An infinite chain with unequal bonds of RbBr, with a cell of 13.3 bohr and model ions

The chain runs along x with period a = 13.3 bohr, and each cell holds Rb at (0, 0, 0) and Br at (0.4, 0, 0), given as (x/a, y, z) with y and z in bohr. The atoms are clamped model ions, with Z = 1, r_c = 2.2 for Rb, and Z = 7, r_c = 0.8 for Br. They repel as point charges, and attract an electron by −Z[erf(2r/r_c + 2) + erf(2r/r_c − 2)]/2r. Electrons, N = 8 per cell, move in all of three-dimensional space with kinetic energy p²/2 and repulsion 1/r (atomic units). Bound the ground-state energy per cell, e, in the limit of long periodic supercells. Then do the same for a second geometry (zigzag chain), with N = 8. That chain runs along x with period a = 10.1 bohr, and each cell holds Rb at (0, 1.5, 0) and Br at (1/2, −1.5, 0), given as (x/a, y, z) with y and z in bohr.

Bounds are rounded outwards (lower ones down, upper ones up). Gaps, percentages and bounds on energy differences come from the printed numbers.

From below. Replace the repulsion by erf(r/s)/r with s = 2.2, which is smaller and has a positive Fourier transform. Its energy then lies above its tangent at any reference charge (Onsager). Neutralize each ion by Gaussian clouds ∝ exp(−r²/w²), with the charges Rb 0.5 (w = 4) + 0.5 (w = 3.9); Br 7 (w = 1.3). The electrons become independent, and a cloud of charge q adds q erf(r/√(w² + s²))/r to its ion's potential, which makes it short-ranged:

r | 0.7 | 1 | 3 | 4 | 6
Rb | 0.21 | 0.18 | −0.065 | −0.050 | −0.010
Br | −0.60 | −2.4 | −0.23 | −0.047 | −0.0010

The constants per cell are −N/(s√π) = −2.052 for the electrons' self-energy, −9.736 for the clouds', and 0.158 from the leftover repulsions Σqq′ erfc(d/√(w² + w′² + s²))/d between sites at distance d. They come from these pairs, at unrounded d:

pair | d | number per cell | energy
Rb–Br | 5.320 | 1 | 0.144
Rb–Br | 7.980 | 1 | 0.014
others | – | – | 0.0001

Neumann walls can only lower the levels, so cut space at a centred tube of cross-section 10 × 10. Outside it the potential exceeds −0.032, so nothing there lies below the Fermi level, −0.494. Each screened ion's potential is negative from the walls on, so adding its mirror images lowers the potential inside and makes it periodic. Those bands are certified with 4519 cosine and plane waves, where a Schur complement for the others costs 0.011, and on 11 k-points, where concavity in k costs 0.0018. With both allowances they sum to at least −5.124, and the occupied ones, with all but the farthest waves' part of that complement, are:

band | parity | near k = 0 | sampled range | electrons | energy
1 | even in y, even in z | −1.069 | about −1.069 | 2 | −2.139
2 | even in y, even in z | −0.502 | about −0.502 | 2 | −1.005
3 | odd in y, even in z | −0.494 | about −0.494 | 2 | −0.989
4 | even in y, odd in z | −0.494 | about −0.494 | 2 | −0.989
The energies total −5.122. Concavity, the farthest waves and rounding take off another 0.002.

From above. Take Bloch orbitals that vanish on the walls (3830 waves, periodic parts frozen around each of 4 k-points). Confining the electric field to the tube can only raise its energy (Thomson), which bounds the electrostatics by an Ewald sum over mirror images, whose cores only repel. The freezing damps exchange at separation r by no more than a factor 1 − (r/29)², and what lies beyond is negative and dropped.

trial state | kinetic | ions and Hartree ≤ | exchange ≤ | e ≤ | time
unpolarized | 4.479 | −15.314 | −2.587 | −13.42 | 4 s

The lower bound depends on the clouds as follows, each with its own s. The sums list the three constants in the order above, and gaps are relative to the trial state's exchange energy.

clouds | s | constants + bands | e ≥ | gap to −13.42, over 2.587 | time
points (w = 0) | 2.3 | −1.962 − 12.265 + 0.001 − 3.318 | −17.55 | 160% | 11 s
Rb 1 (w = 4); Br 7 (w = 1.3) | 2.2 | −2.052 − 9.735 + 0.164 − 5.130 | −16.76 | 129% | 15 s
Rb 0.5 (w = 4) + 0.5 (w = 3.9); Br 7 (w = 1.3) | 2.2 | −2.052 − 9.736 + 0.158 − 5.124 | −16.76 | 129% | 11 s

At fixed clouds, s trades two losses, measured here in the best trial state: the dropped repulsion erfc(r/s)/r, mirror images included, and the energy of the density's fluctuations about its mean.

s | dropped repulsion | fluctuations | constants + bands | e ≥
0.99 | 0.534 | 2.37 | −4.559 − 13.339 + 0.111 − 0.431 | −18.22
1.5 | 1.18 | 1.13 | −3.009 − 11.749 + 0.126 − 1.464 | −16.10
2.2 | 2.26 | 0.522 | −2.052 − 9.736 + 0.158 − 5.124 | −16.76
2.8 | 3.19 | 0.308 | −1.612 − 8.344 + 0.197 − 8.112 | −17.88
3.3 | 3.90 | 0.211 | −1.368 − 7.405 + 0.236 − 10.222 | −18.76

The walls can also be moved in. The spreads are the electrons' uncertified rms y and z.

tube | potential outside ≥ | e ≥ (Neumann) | spread | e ≤ (Dirichlet) | spread
6 × 6 | −0.35 | −17.25 | 1.14, 1.14 | −12.73 | 1.08, 1.08
8 × 8 | −0.100 | −16.80 | 1.09, 1.09 | −13.30 | 1.21, 1.21
10 × 10 | −0.032 | −16.76 | 1.07, 1.07 | −13.42 | 1.28, 1.28

So −16.10 ≤ e ≤ −13.42, a gap of 0.335 per electron. Per cell it is 104% of the trial exchange energy and 20% of the upper bound's size. Narrowing the tube to 6 × 6 costs 0.49 below and 0.69 above. The scan improves on the first choice, s = 2.2. At s = 1.5 the two losses make up 44.0% and 42.2% of the gap, and the band sum's allowances, 0.0075 there, 0.3%, which leaves 13.5% for the rest.

The second chain. With s = 2.2 and the clouds Rb 0.5 (w = 4) + 0.5 (w = 3.9); Br 7 (w = 1.3), the pair terms include 0.185 from 2 Rb–Br at 5.874 and 0.002 from 1 Rb–Rb at 10.10. In a tube of 13 × 10, the floor outside is −0.032 and the bands fill to −0.498:

band | parity | near k = 0 | sampled range | electrons | energy
1 | even in z | −1.073 | about −1.073 | 2 | −2.147
2 | even in z | −0.506 | −0.507 to −0.506 | 2 | −1.013
3 | even in z | −0.501 | about −0.501 | 2 | −1.001
4 | odd in z | −0.498 | about −0.498 | 2 | −0.996
The energies total −5.157. Concavity, the farthest waves and rounding take off another 0.004.

trial state | kinetic | ions and Hartree ≤ | exchange ≤ | e ≤ | time
unpolarized | 4.436 | −15.305 | −2.563 | −13.43 | 2 s

clouds | s | constants + bands | e ≥ | gap to −13.43, over 2.563 | time
points (w = 0) | 2.2 | −2.052 − 12.822 + 0.0004 − 2.662 | −17.54 | 160% | 8 s
Rb 1 (w = 4); Br 7 (w = 1.3) | 2.2 | −2.052 − 9.735 + 0.193 − 5.168 | −16.77 | 130% | 9 s
Rb 0.5 (w = 4) + 0.5 (w = 3.9); Br 7 (w = 1.3) | 2.2 | −2.052 − 9.736 + 0.187 − 5.161 | −16.77 | 130% | 9 s

s | dropped repulsion | fluctuations | constants + bands | e ≥
0.99 | 0.527 | 2.39 | −4.559 − 13.339 + 0.125 − 0.436 | −18.21
1.5 | 1.17 | 1.15 | −3.009 − 11.749 + 0.145 − 1.482 | −16.10
2.2 | 2.23 | 0.533 | −2.052 − 9.736 + 0.187 − 5.161 | −16.77
2.8 | 3.15 | 0.316 | −1.612 − 8.344 + 0.235 − 8.158 | −17.88
3.3 | 3.85 | 0.217 | −1.368 − 7.405 + 0.284 − 10.278 | −18.77

tube | potential outside ≥ | e ≥ (Neumann) | spread | e ≤ (Dirichlet) | spread
9 × 6 | −0.35 | −17.12 | 1.90, 1.14 | −12.97 | 1.80, 1.08
11 × 8 | −0.11 | −16.79 | 1.84, 1.09 | −13.35 | 1.88, 1.22
13 × 10 | −0.032 | −16.77 | 1.83, 1.07 | −13.43 | 1.92, 1.29

So −16.10 ≤ e ≤ −13.43, a gap of 0.334 per electron. Per formula unit, the second energy minus the first lies between −2.68 and 2.67, though the upper bounds alone differ by −0.01.